A ladder of bounds on the lowest ¹A′, ³A′ and ³A″ levels of LiHe₂⁵⁺ (isosceles triangle with apex angle 120°, R = 0.6 bohr)

Two electrons move in the continuum around fixed nuclei: Li and He(2) are each a distance R from He(1), at an angle of 120°, where R = 0.6. In atomic units Ĥ = h₁ + h₂ + 1/r₁₂, with h = −∇²/2 − 3/r_Li − 2/r_He(1) − 2/r_He(2). Energies omit the nuclear repulsion, 4/0.6 + 6/0.6 + 6/1.0392 ≈ 22.440. The point group is Cs, with Li at (0.45, 0, 0), He(1) at (−0.11, −0.20, 0) and He(2) at (−0.57, 0.20, 0). In each of the sectors ¹A′ (totally symmetric), ³A′ and ³A″ (transforming like z), the levels are E₀ ≤ E₁ ≤ …, with each multiplet counted once. Enclose E₀.

Bounds are rounded outwards (lower ones and ρ down, upper ones up). Percentage gaps come from the printed numbers.

The simplest bound unites the centres. With the hydrogen-like g_A = −∇²/2 − 7/r_A, h = (3/7)g_Li + (2/7)g_He(1) + (2/7)g_He(2), so dropping the repulsion and filling each g's shells gives at least −49 for singlets (1s²) and −30.625 for triplets (1s 2s). The states of h below −1.89 are counted by the eigenvalues above 1 of its Birman–Schwinger kernel. Expanding that in 1518 Sturmians, with a bound on the rest, shows that eigenvalue number 15 is at most 0.956, so there are only 14: 10×a′ + 4×a″. Gaussian orbitals |i⟩ approximate those, and 9×a′ + 4×a″ more allow for correlation. Bounds on their residuals prove h ≥ Σ eᵢ|i⟩⟨i| − 1.89(1 − P), where P projects on all 27. These are the main ones used below, with their radius about the centre of charge, their mean inverse distance from each kind of centre (which shows where they sit) and their e:

orbital | √⟨r²⟩ | ⟨1/r_Li⟩ | ⟨1/r_He(1)⟩ | ⟨1/r_He(2)⟩ | e
1a′ | 0.559 | 2.59 | 2.37 | 1.43 | −10.520
2a′ | 0.776 | 1.93 | 1.65 | 2.03 | −7.090
3a′ | 0.965 | 1.20 | 1.51 | 1.23 | −5.032
1a″ | 1.04 | 1.14 | 1.21 | 1.02 | −4.664
4a′ | 1.4 | 0.97 | 1.08 | 0.83 | −3.898
5a′ | 1.4 | 1.04 | 0.91 | 1.04 | −3.167
2a″ | 1.6 | 0.78 | 0.76 | 0.79 | −2.753
3a″ | 1.8 | 0.67 | 0.70 | 0.65 | −2.508
4a″ | 2.3 | 0.59 | 0.61 | 0.55 | −2.277

¹A′ has 19·20/2 (a′⊗a′) + 8·9/2 (a″⊗a″) = 226 configurations. ³A′ has 19·18/2 (a′⊗a′) + 8·7/2 (a″⊗a″) = 199 configurations. ³A″ has 19·8 (a′⊗a″) = 152 configurations. Without repulsion a configuration has its bare energy, the sum of its e. A state with an electron outside P is only known to lie above −10.520 − 1.89 = −12.410, a ceiling on every bound from these orbitals. Bazley's projection restores part of the repulsion: by Cauchy–Schwarz, 1/r₁₂ is at least the operator that is (Q r₁₂ Q)⁻¹ on a set Q of configurations and 0 elsewhere, so that replacement lowers every level.

Alone in Q, a configuration is lifted by 1/⟨r₁₂⟩, which is less than its true ⟨1/r₁₂⟩, while the others stay at their bare energies. The lowest few are:

sector | configuration | bare | ⟨r₁₂⟩ | bare + 1/⟨r₁₂⟩ | ⟨1/r₁₂⟩
¹A′ | (1a′)² | −10.520 − 10.520 = −21.040 | 0.6965 | −19.60 | 1.89
¹A′ | 1a′ 2a′ | −10.520 − 7.090 = −17.610 | 0.7386 | −16.26 | 1.85
¹A′ | 1a′ 3a′ | −10.520 − 5.032 = −15.552 | 0.9578 | −14.51 | 1.39
¹A′ | 1a′ 4a′ | −10.520 − 3.898 = −14.418 | 1.372 | −13.69 | 1.03
³A′ | 1a′ 2a′ | −10.520 − 7.090 = −17.610 | 1.040 | −16.65 | 1.10
³A′ | 1a′ 3a′ | −10.520 − 5.032 = −15.552 | 1.107 | −14.65 | 1.06
³A′ | 1a′ 4a′ | −10.520 − 3.898 = −14.418 | 1.413 | −13.71 | 0.832
³A′ | 1a′ 5a′ | −10.520 − 3.167 = −13.687 | 1.421 | −12.98 | 0.848
³A″ | 1a′ 1a″ | −10.520 − 4.664 = −15.184 | 1.151 | −14.32 | 1.02
³A″ | 1a′ 2a″ | −10.520 − 2.753 = −13.273 | 1.590 | −12.64 | 0.745
³A″ | 1a′ 3a″ | −10.520 − 2.508 = −13.028 | 1.736 | −12.45 | 0.672
³A″ | 1a′ 4a″ | −10.520 − 2.277 = −12.797 | 2.213 | −12.35 | 0.559

With Q made of all configurations of the lowest orbitals (6.7 s in all), each sector's first two levels are bounded as follows:

orbitals | size of Q in ¹A′ | E₀ ≥ | E₁ ≥ | size of Q in ³A′ | E₀ ≥ | E₁ ≥ | size of Q in ³A″ | E₀ ≥ | E₁ ≥
1 | 1 | −19.605 | −17.610 | 0 | −17.610 | −15.552 | 0 | −15.184 | −13.273
2 | 3 | −19.556 | −16.235 | 1 | −16.649 | −15.552 | 0 | −15.184 | −13.273
3 | 6 | −19.543 | −16.230 | 3 | −16.646 | −14.648 | 0 | −15.184 | −13.273
4 | 7 | −19.536 | −16.230 | 3 | −16.646 | −14.648 | 3 | −14.315 | −13.273
6 | 16 | −19.497 | −16.198 | 10 | −16.615 | −14.633 | 5 | −14.303 | −13.273
9 | 31 | −19.490 | −16.163 | 22 | −16.604 | −14.626 | 14 | −14.296 | −13.028
14 | 65 | −19.476 | −16.162 | 51 | −16.599 | −14.602 | 40 | −14.270 | −12.638
20 | 126 | −19.451 | −16.071 | 106 | −16.575 | −14.588 | 84 | −14.253 | −12.598
27 | 226 | −19.351 | −15.993 | 199 | −16.543 | −14.544 | 152 | −14.216 | −12.589

For a normalized ψ of K symmetrized correlated Gaussians, λ = ⟨Ĥ⟩ is an upper bound and r = (Ĥ − λ)ψ is the residual. If λ < ρ ≤ E₁, then (Ĥ − E₀)(Ĥ − ρ) ≥ 0, which gives Temple's E₀ ≥ λ − ‖r‖²/(ρ − λ). Even with half its kinetic energy, h is certified to stay above −15.1. So with T the electrons' kinetic energy and any s > 0, Ĥ + c ≥ (T + s)/2 for c = 30.2 + s/2. Dividing the product by Ĥ + c discounts the residual's short wavelengths, and gives the weighted bound E₀ ≥ λ − μ(ρ + c)/(ρ − λ) for a certified μ ≥ 2⟨r|(T + s)⁻¹|r⟩. Both norms are rounded up far enough to cover the rounding of λ.

¹A′ has ρ = −15.993, s = 5 and c = 32.7:

K | λ | ‖r‖² | μ | Temple's bound | weighted bound | seconds
4 | −19.016 | 38.1 | 0.476 | −31.7 | −21.647 | 0.06
8 | −19.174 | 26.0 | 0.164 | −27.35 | −20.036 | 0.1
16 | −19.230 | 15.8 | 0.0467 | −24.12 | −19.472 | 0.3
32 | −19.2468 | 7.81 | 0.0102 | −21.65 | −19.2992 | 0.6
64 | −19.25035 | 3.55 | 0.00126 | −20.35 | −19.25682 | 1.7
128 | −19.250770 | 1.49 | 0.000147 | −19.709 | −19.251524 | 5.3
256 | −19.2508179 | 0.553 | 1.94×10⁻⁵ | −19.421 | −19.2509174 | 20

In the last row ρ − λ = 3.2578179, so the weighted bound subtracts 1.94×10⁻⁵·16.707/3.2578179 ≤ 0.0000995.

³A′ has ρ = −14.544, s = 5 and c = 32.7:

K | λ | ‖r‖² | μ | Temple's bound | weighted bound | seconds
4 | −16.197 | 40.0 | 0.610 | −40.4 | −22.898 | 0.05
8 | −16.420 | 27.3 | 0.205 | −31.0 | −18.404 | 0.1
16 | −16.497 | 15.6 | 0.0588 | −24.49 | −17.044 | 0.2
32 | −16.518 | 8.77 | 0.0130 | −20.97 | −16.638 | 0.6
64 | −16.5235 | 3.59 | 0.00176 | −18.34 | −16.5397 | 1.6
128 | −16.52413 | 1.40 | 0.000222 | −17.232 | −16.52617 | 5.1
256 | −16.524204 | 0.492 | 2.46×10⁻⁵ | −16.773 | −16.524430 | 20

In the last row ρ − λ = 1.980204, so the weighted bound subtracts 2.46×10⁻⁵·18.156/1.980204 ≤ 0.000226.

³A″ has ρ = −12.589, s = 5 and c = 32.7:

K | λ | ‖r‖² | μ | Temple's bound | weighted bound | seconds
4 | −14.003 | 20.0 | 0.328 | −28.2 | −18.669 | 0.07
8 | −14.146 | 13.4 | 0.0889 | −22.76 | −15.295 | 0.2
16 | −14.186 | 7.57 | 0.0260 | −18.93 | −14.514 | 0.4
32 | −14.1967 | 4.33 | 0.00595 | −16.89 | −14.2712 | 1
64 | −14.1988 | 2.49 | 0.00118 | −15.75 | −14.2136 | 2.6
128 | −14.19925 | 0.741 | 0.000261 | −14.660 | −14.20251 | 8.3
256 | −14.199334 | 0.535 | 5.59×10⁻⁵ | −14.532 | −14.200033 | 29

In the last row ρ − λ = 1.610334, so the weighted bound subtracts 5.59×10⁻⁵·20.111/1.610334 ≤ 0.000699.

Here are the lower bounds together. In brackets is each one's gap to the best upper bound, relative to the ionization energy (the ion's ground energy, from a separate trial function, less this level's upper bound: −10.517 + 19.250 = 8.733 for ¹A′, −10.517 + 16.524 = 6.007 for ³A′, −10.517 + 14.199 = 3.682 for ³A″).

method | ¹A′ | ³A′ | ³A″
united centres | −49 (341%) | −30.625 (235%) | −30.625 (446%)
bare | −21.040 (20%) | −17.610 (18%) | −15.184 (27%)
Bazley, one configuration | −19.605 (4.1%) | −16.649 (2.1%) | −14.316 (3.2%)
Bazley, 27 orbitals | −19.351 (1.1%) | −16.543 (0.31%) | −14.216 (0.45%)
Temple | −19.421 (1.9%) | −16.773 (4.1%) | −14.532 (9.0%)
weighted | −19.2509174 (0.0011%) | −16.524430 (0.0038%) | −14.200033 (0.019%)
E₀ ∈ | [−19.2509174, −19.2508179] | [−16.524430, −16.524204] | [−14.200033, −14.199334]

³A′ − ¹A′ is in [2.7263879, 2.7267134], and the first row whose bound on ³A′ proves that order is "bare". ³A″ − ¹A′ is in [5.0507849, 5.0515834], and the first row whose bound on ³A″ proves that order is "bare". Adding at least 22.440 for the centres puts ¹A′ above 3.189, at least 10.411 above separated ground-state Li⁺ + He²⁺ + He²⁺ (at most −(3 − 5/16)² ≤ −7.222, by a screened 1s² trial function). Adding at least 22.440 for the centres puts ³A′ above 5.915, at least 12.415 above separated ground-state Li²⁺ + He⁺ + He²⁺ (−9/2 − 2 = −6.5). The lowest triplet is ³A′, as the same methods give ³A″ ≥ −14.200033. The last trial functions have these means, which are not bounds (Σ runs over the electrons, and equivalent centres are averaged):

state | kinetic energy | r₁₂ | 1/r₁₂ | Σ1/r_Li | Σ1/r_He(1) | Σ1/r_He(2)
¹A′ | 8.809 | 0.768 | 1.681 | 4.882 | 4.596 | 2.950
³A′ | 10.406 | 1.08 | 1.056 | 4.427 | 3.893 | 3.459
³A″ | 7.445 | 1.24 | 0.945 | 3.617 | 3.462 | 2.407